Eight neutrons in the 0k17/2 shell with pairing and a quadrupole force: bounds on the lowest I = 0 level

Eight neutrons occupy one j = 17/2 orbit, a finite basis of 18 states. In MeV,
H = −3 n₀ − 0.89 n₂ − 0.65 n₄ − 0.32 n₆ + 0.04 n₈ + 0.35 n₁₀ + 0.5 n₁₂ + 0.37 n₁₄ − 0.21 n₁₆,
where n_J counts the pairs of angular momentum J = 0, 2, …, 16. The pair energies are those of a quadrupole–quadrupole attraction, rounded, with a further 2 MeV of attraction for J = 0. Bound E, the lowest of the twelve levels with total spin I = 0.

Bounds are rounded outwards (lower ones down, upper ones up), and the certificate's collected terms down. Gaps and percentages come from the printed numbers.

⟨H⟩ depends only on the mean n_J ≥ 0, so minimizing it under any conditions that every state obeys bounds E from below. There are 8·7/2 = 28 pairs, so E ≥ 28·(−3) = −84. Written as a sum over pairs, I² fixes X = 6 n₂ + 20 n₄ + 42 n₆ + 72 n₈ + 110 n₁₀ + 156 n₁₂ + 210 n₁₄ + 272 n₁₆ at I(I + 1) + 8·6·j(j + 1) = 3876. These sum rules give −44.25, at n₀ = 55/4 and n₁₆ = 57/4.

The square of the rank-k multipole operator (k = 2, …, 17) can't be negative. Recoupled into pairs, it is G_k = 8 + 2 Σ R_k(J) n_J ≥ 0, with R_k(J) = −18{17/2 17/2 J; 17/2 17/2 k} (a 6j symbol). With v particles unpaired (the seniority), the quasi-spin Casimir gives n₀ = (8 − v)(12 − v)/36. The levels divide into 1 with v = 0, 2 with v = 4, 5 with v = 6 and 4 with v = 8, so n₀ ≤ 8/3.

Of these 17 inequalities the minimum violates nine. Each step imposes the violated one that raises the bound most. Only the closest runners-up are named, and bounds come from the unrounded minima.
1. G₁₇ ≈ 8 − 2 n₀ − 1.4316 n₂ − 0.6507 n₄ − 0.1839 n₆ − 0.0311 n₈ − 0.003 n₁₀ − 0.0001 n₁₂ − 3×10⁻⁶ n₁₄ − 2×10⁻⁸ n₁₆ is −19.5 there. Imposing G₁₇ ≥ 0 gives E ≥ −15.15, at n₀ ≈ 2.81, n₆ ≈ 12.94 and n₁₆ ≈ 12.25. In its place, G₃ (which was −26) would give −19.94, n₀ ≤ 8/3 would give −21.03 and G₅ (which was −33) would give −23.07.
2. G₄ = 8 + (14212 n₀ + 9229 n₂ + 763 n₄ − 5474 n₆ − 5126 n₈ + 935 n₁₀ + 5489 n₁₂ + 440 n₁₄ − 6256 n₁₆)/7106 is −7.13 there. Imposing G₄ ≥ 0 gives E ≥ −12.58, at n₀ ≈ 3.02, n₆ ≈ 10.62, n₁₂ ≈ 4.10 and n₁₆ ≈ 10.26. In its place, G₇ (which was −5.2) would give −13.92, G₁₅ (which was −5.7) would give −13.94 and G₉ (which was −7.3) would give −14.12.
3. G₁₅ ≈ 8 − 2 n₀ + 0.2848 n₂ + 0.6496 n₄ − 0.6249 n₆ − 0.6388 n₈ − 0.1798 n₁₀ − 0.0196 n₁₂ − 0.0008 n₁₄ − 7×10⁻⁶ n₁₆ is −4.76 there. Imposing G₁₅ ≥ 0 gives E ≥ −11.74, at n₀ ≈ 2.27, n₄ ≈ 2.92, n₆ ≈ 8.45, n₁₂ ≈ 3.81 and n₁₆ ≈ 10.55. In its place, G₇ (which was −4.9) would give −12.11.
4. G₆ ≈ 8 + 2 n₀ + 0.6347 n₂ − 0.7703 n₄ − 0.4437 n₆ + 0.6201 n₈ + 0.2212 n₁₀ − 0.6705 n₁₂ + 0.518 n₁₄ − 0.7248 n₁₆ is −3.66 there. Imposing G₆ ≥ 0 gives E ≥ −11.58, at n₀ ≈ 2.44, n₄ ≈ 2.87, n₆ ≈ 6.79, n₁₀ ≈ 4.03, n₁₂ ≈ 1.19 and n₁₆ ≈ 10.67. In its place, G₃ (which was −0.94) would give −11.67.
5. G₅ ≈ 8 − 2 n₀ − 0.983 n₂ + 0.4206 n₄ + 0.8345 n₆ + 0.0042 n₈ − 0.7209 n₁₀ − 0.0181 n₁₂ + 0.707 n₁₄ − 0.9303 n₁₆ is −2.9 there. Imposing G₅ ≥ 0 gives E ≥ −11.45, at n₀ ≈ 2.377, n₄ ≈ 2.888, n₆ ≈ 7.393, n₁₀ ≈ 2.627, n₁₂ ≈ 1.507, n₁₄ ≈ 1.050 and n₁₆ ≈ 10.159. In its place, G₉ (which was −2.7) would give −11.51.
6. G₉ = 8 − (222870 n₀ − 47265 n₂ − 38985 n₄ + 72885 n₆ − 66921 n₈ + 48371 n₁₀ − 43813 n₁₂ + 78416 n₁₄ + 11084 n₁₆)/111435 is −2.88 there. Imposing G₉ ≥ 0 gives E ≥ −11.42, at n₀ ≈ 2.37, n₄ ≈ 3.12, n₆ ≈ 6.46, n₈ ≈ 1.55, n₁₀ ≈ 1.21, n₁₂ ≈ 2.40, n₁₄ ≈ 0.656 and n₁₆ ≈ 10.24. In its place, G₃ (which was −0.12) would give −11.43.
7. G₇ ≈ 8 − 2 n₀ − 0.2706 n₂ + 0.8762 n₄ − 0.1587 n₆ − 0.5775 n₈ + 0.556 n₁₀ − 0.1241 n₁₂ − 0.1484 n₁₄ − 0.4522 n₁₆ is −0.28 there. Imposing G₇ ≥ 0 gives E ≥ −11.37, at n₀ ≈ 2.33620, n₄ ≈ 3.23506, n₆ ≈ 6.36998, n₈ ≈ 1.50428, n₁₀ ≈ 1.32174, n₁₂ ≈ 2.28405, n₁₄ ≈ 0.714426 and n₁₆ ≈ 10.23426.
8. G₃ = 8 − (9044 n₀ + 7091 n₂ + 3241 n₄ − 994 n₆ − 3766 n₈ − 3595 n₁₀ − 329 n₁₂ + 3640 n₁₄ + 1904 n₁₆)/4522 is −0.00530 there. Imposing G₃ ≥ 0 gives E ≥ −11.37, at n₀ ≈ 2.34, n₄ ≈ 3.23, n₆ ≈ 6.37, n₈ ≈ 1.50, n₁₀ ≈ 1.32, n₁₂ ≈ 2.29, n₁₄ ≈ 0.714 and n₁₆ ≈ 10.23.
Now all 17 hold, and G₁₇ and G₁₅ are no longer tight. For a certificate, subtract the conditions with rounded multipliers, collect terms, and give all 28 pairs the lowest coefficient:
H ≥ H − 0.32 G₄ − 0.106 G₆ − 0.482 G₅ − 0.11 G₉ − 0.285 G₇ − 0.683 G₃ − 0.00646 (X − 3876)
≥ 9.1509 − 0.7320 n₀ + 0.1636 n₂ − 0.7334 n₄ − 0.7330 n₆ − 0.7324 n₈ − 0.7324 n₁₀ − 0.7328 n₁₂ − 0.7326 n₁₄ − 0.7328 n₁₆
≥ 9.1509 − 28·0.7334 ≥ −11.39. The unrounded certificate, which isn't printed, proves the stronger −11.37.
Leaving out one group at a time, the linear program falls to −21.03 without the odd-rank G_k and to −13.15 without the even-rank G_k, and can spare seniority.

Trial states in this sector bound E from above. The one of seniority 0, with n_J ≈ 2.67, 0.83, 1.50, 2.17, 2.83, 3.50, 4.17, 4.83, 5.50, gives E ≤ −6.35. One of greatest G₂, with n_J ≈ 1.39, 0.82, 3.31, 3.26, 3.06, 2.71, 2.46, 3.64, 7.36, gives E ≤ −5.97. The best I = 0 vector in 1,514 determinants (50 ms), with n_J ≈ 2.37, 0.53, 2.47, 2.78, 2.99, 2.96, 3.11, 4.10, 6.69, gives E ≤ −7.26. The best vector's excess of 4.13 MeV over −11.39 comes from the certificate's terms (multiplier times value in the unrounded state), led by 0.32·6.56 for G₄ (51%), 0.106·7.64 for G₆ (20%), 0.897·0.532 for n₂ (12%), 0.482·0.579 for G₅ (7%) and 0.285·0.736 for G₇ (5%).

For O of the form a†a†a† (T1) or a†a†a (T2), the three-body terms of O†O + OO† ≥ 0 cancel, which leaves 46 matrix conditions on the n_J, of size ≤ 9. Step 8 violates 33, above all T2 at rank 11/2. That one implies 15 n₀ + 21 n₂ + 16 n₄ + 11 n₆ + 21 n₈ + 16 n₁₀ + 5 n₁₂ + 86 n₁₄ − 67 n₁₆ ≥ 0, where step 8 has −403, and this cut alone gives −10.23. With all 46, a minimum (uncertified) has n_J ≈ 2.29, 0.46, 2.75, 2.84, 3.11, 2.83, 2.77, 3.97, 6.98.
conditions | E ≥ | gap | time
sum rules | −44.25 | 434% | <1 ms
linear program | −11.37 | 48% | 4 ms
+ T1 | −8.85 | 19% | 40 ms
+ T2 | −7.49 | 2.7% | 0.1 s
Gaps to the upper bound are shares of the 8.52 MeV of binding below 1.26, the mean energy of all states. So −7.49 ≤ E ≤ −7.26 MeV, with the lower bound from the T2 row, whose own certificate isn't printed.

Nearby spins have these numbers of levels, two lower bounds and upper bound.
I | levels | linear program | + T1, T2 | E ≤
0 | 12 | −11.37 | −7.49 | −7.26
1 | 10 | −7.39 | −4.28 | −0.55
2 | 32 | −10.03 | −6.90 | −5.78
3 | 30 | −8.45 | −5.37 | −3.03
4 | 51 | −9.97 | −6.85 | −4.49
5 | 48 | −8.37 | −5.31 | −3.23
6 | 66 | −9.87 | −6.76 | −4.07
7 | 61 | −8.26 | −5.23 | −3.06
The ground state lies at or below −7.26. Run on all 40 possible spins, listed or not, the linear program leaves I ≤ 16 for it, the least bound among the rest being −7.13 at I = 17. Adding T1 and T2 proves that I = 0, the least bound among the rest being −7.13 at I = 17, where only the linear program was run.